Two protons and two neutrons in the 0g9/2 shell with a delta force: bounds on the lowest I = 0, T = 0 level

Two protons and two neutrons occupy one j = 9/2 orbit, a finite basis of 20 states, as in the simplest model of ⁸⁴Mo on a ⁸⁰Zr core. In MeV,
H = −2 n₀ − 1.03 n₁ − 0.48 n₂ − 0.45 n₃ − 0.25 n₄ − 0.36 n₅ − 0.15 n₆ − 0.4 n₇ − 0.08 n₈ − 0.73 n₉,
where n_J counts the pairs of angular momentum J = 0, …, 9 (isospin 1 for even J, 0 for odd). The pair energies are those of an attractive contact force, scaled and rounded. Bound E, the lowest of the three levels with total spin I = 0 and isospin T = 0.

Bounds are rounded outwards (lower ones down, upper ones up), and the certificate's collected terms down. Gaps and percentages come from the printed numbers.

⟨H⟩ depends only on the mean n_J ≥ 0, so minimizing it under any conditions that every state obeys bounds E from below. There are 4·3/2 = 6 pairs, so E ≥ 6·(−2) = −12. Written as a sum over pairs, T² fixes Y = n₀ + n₂ + n₄ + n₆ + n₈ at T(T + 1)/2 + 3·4·2/8 = 3. Likewise I² fixes X = 2 n₁ + 6 n₂ + 12 n₃ + 20 n₄ + 30 n₅ + 42 n₆ + 56 n₇ + 72 n₈ + 90 n₉ at I(I + 1) + 4·2·j(j + 1) = 198. These sum rules give −8.44, at n₀ = 3, n₁ = 9/11 and n₉ = 24/11.

The square of the rank-k multipole operator (k = 2, …, 9) can't be negative. Recoupled into pairs, it is G_k = 4 + 2 Σ R_k(J) n_J ≥ 0, with R_k(J) = −10(−1)^J{9/2 9/2 J; 9/2 9/2 k} (a 6j symbol). The isovector one (k ≥ 1) is G′_k = 12 + 2 (Σ_(J even) − 3 Σ_(J odd)) R_k(J) n_J ≥ 0. The SO(5) quasi-spin Casimir gives n₀ = [(4 − v)(22 − v)/4 + t(t + 1)]/10 at seniority v and reduced isospin t. State counting allows (v, t) = (0, 0) and (4, 0), with n₀ = 11/5 and 0, so n₀ ≤ 11/5.

Of these 18 inequalities the minimum violates five. Each step imposes the violated one that raises the bound most. Only the closest runners-up are named, and bounds come from the unrounded minima.
1. Imposing n₀ ≤ 11/5 gives E ≥ −7.24, at n₀ = 11/5, n₁ = 48/55, n₂ = 4/5 and n₉ = 117/55. In its place, G₅ (which was −2.5) would give −7.46, G₇ (which was −1.8) would give −7.55 and G₃ (which was −2.0) would give −7.80.
2. G₃ = 4 − (6006 n₀ + 4550 n₁ + 2093 n₂ − 555 n₃ − 2429 n₄ − 2709 n₅ − 1120 n₆ + 1568 n₇ + 2940 n₈ − 1764 n₉)/3003 is −34/33 there. Imposing G₃ ≥ 0 gives E ≥ −7.06, at n₀ = 11/5, n₁ = 53/55, n₄ = 4/5, n₅ = 4/75 and n₉ ≈ 1.98. In its place, G₅ (which was −0.45) would give −7.09.
3. G₅ = 4 − (858 n₀ + 338 n₁ − 247 n₂ − 387 n₃ − 17 n₄ + 339 n₅ + 104 n₆ − 376 n₇ + 204 n₈ − 36 n₉)/429 is −1.00 there. Imposing G₅ ≥ 0 gives E ≥ −6.94, at n₀ = 11/5, n₁ ≈ 0.548, n₂ ≈ 0.455, n₃ ≈ 0.428, n₄ ≈ 0.345 and n₉ ≈ 2.02. In its place, G₇ (which was −0.51) would give −7.01.
4. G₇ = 4 − (43758 n₀ − 5746 n₁ − 21216 n₂ + 11424 n₃ + 11288 n₄ − 19176 n₅ + 12597 n₆ − 4603 n₇ + 927 n₈ − 81 n₉)/21879 is −0.209 there. Imposing G₇ ≥ 0 gives E ≥ −6.93, at n₀ = 11/5, n₁ ≈ 0.499, n₂ ≈ 0.547, n₃ ≈ 0.404, n₄ ≈ 0.253, n₅ ≈ 0.0825 and n₉ ≈ 2.01.
Now all 18 hold. For a certificate, subtract the conditions with rounded multipliers, collect terms, and give all 6 pairs the lowest coefficient:
H ≥ H − 0.653 (11/5 − n₀) − 0.311 G₃ − 0.0958 G₅ − 0.0816 G₇ − 0.126 (Y − 3) + 0.00474 (X − 198)
≥ −3.951 − 0.497 n₀ − 0.496 n₁ − 0.496 n₂ − 0.495 n₃ − 0.495 n₄ − 0.495 n₅ − 0.123 n₆ − 0.074 n₇ + 0.488 n₈ − 0.495 n₉
≥ −3.951 − 6·0.497 ≥ −6.94. The unrounded certificate, which isn't printed, proves the stronger −6.93.
Leaving out one group at a time, the linear program falls to −7.24 without the odd-rank G_k, and can spare seniority, the G′_k or the even-rank G_k.

Trial states in this sector bound E from above. The one of seniority 0, with n_J ≈ 2.20, 0.16, 0.09, 0.38, 0.16, 0.60, 0.24, 0.82, 0.31, 1.04, gives E ≤ −6.18. One of greatest G₂, with n_J ≈ 1.19, 0.76, 1.63, 0.22, 0.18, 0.01, 0.004, 0.002, 4×10⁻⁵, 2.00, gives E ≤ −5.56. The best I = 0, T = 0 vector in 145 determinants (40 ms), with n_J ≈ 2.07, 0.40, 0.40, 0.29, 0.24, 0.34, 0.17, 0.50, 0.12, 1.48, gives E ≤ −6.376. The best vector's excess of 0.564 MeV over −6.94 comes from the certificate's terms (multiplier times value in the unrounded state), led by 0.423·0.503 for n₇ (38%), 0.985·0.115 for n₈ (20%), 0.653·0.125 for (11/5 − n₀) (14%), 0.374·0.167 for n₆ (11%) and 0.0816·0.376 for G₇ (5%). The other 12% is rounding and smaller terms.

For O of the form a†a†a† (T1) or a†a†a (T2), the three-body terms of O†O + OO† ≥ 0 cancel, which leaves 49 matrix conditions on the n_J, of size ≤ 10. Step 4 violates 15, above all T2 at rank 5/2 and isospin 1/2. That one implies −49 n₀ − 51 n₁ + 103 n₂ + 31 n₃ + 34 n₄ + 64 n₅ + 11 n₆ + 97 n₇ + 7 n₈ + 7 n₉ ≥ 0, where step 4 has −36, and this cut alone gives −6.74. With all 49, a minimum (uncertified) has n_J ≈ 2.05, 0.43, 0.46, 0.29, 0.34, 0.28, 0.01, 0.40, 0.13, 1.59.
conditions | E ≥ | gap | time
sum rules | −8.44 | 51% | <1 ms
linear program | −6.93 | 14% | 3 ms
+ T1 | −6.93 | 14% | 30 ms
+ T2 | −6.429 | 1.3% | 0.1 s
Gaps to the upper bound are shares of the 4.072 MeV of binding below −2.304, the mean energy of all T = 0 states. So −6.429 ≤ E ≤ −6.376 MeV, with the lower bound from the T2 row, whose own certificate isn't printed.

Nearby spins have these numbers of levels, two lower bounds and upper bound.
I | levels | linear program | + T1, T2 | E ≤
0 | 3 | −6.93 | −6.43 | −6.37
2 | 6 | −5.72 | −5.64 | −5.17
3 | 2 | −3.90 | −3.61 | −2.71
4 | 7 | −5.66 | −5.57 | −4.68
5 | 4 | −3.83 | −3.55 | −2.72
6 | 7 | −5.54 | −5.44 | −4.40
7 | 4 | −3.69 | −3.46 | −2.70
8 | 7 | −5.38 | −5.26 | −4.25
The lowest T = 0 level lies at or below −6.37. Run on all 15 possible spins, listed or not, the linear program proves that it has I = 0, the least bound among the rest being −5.72 at I = 2.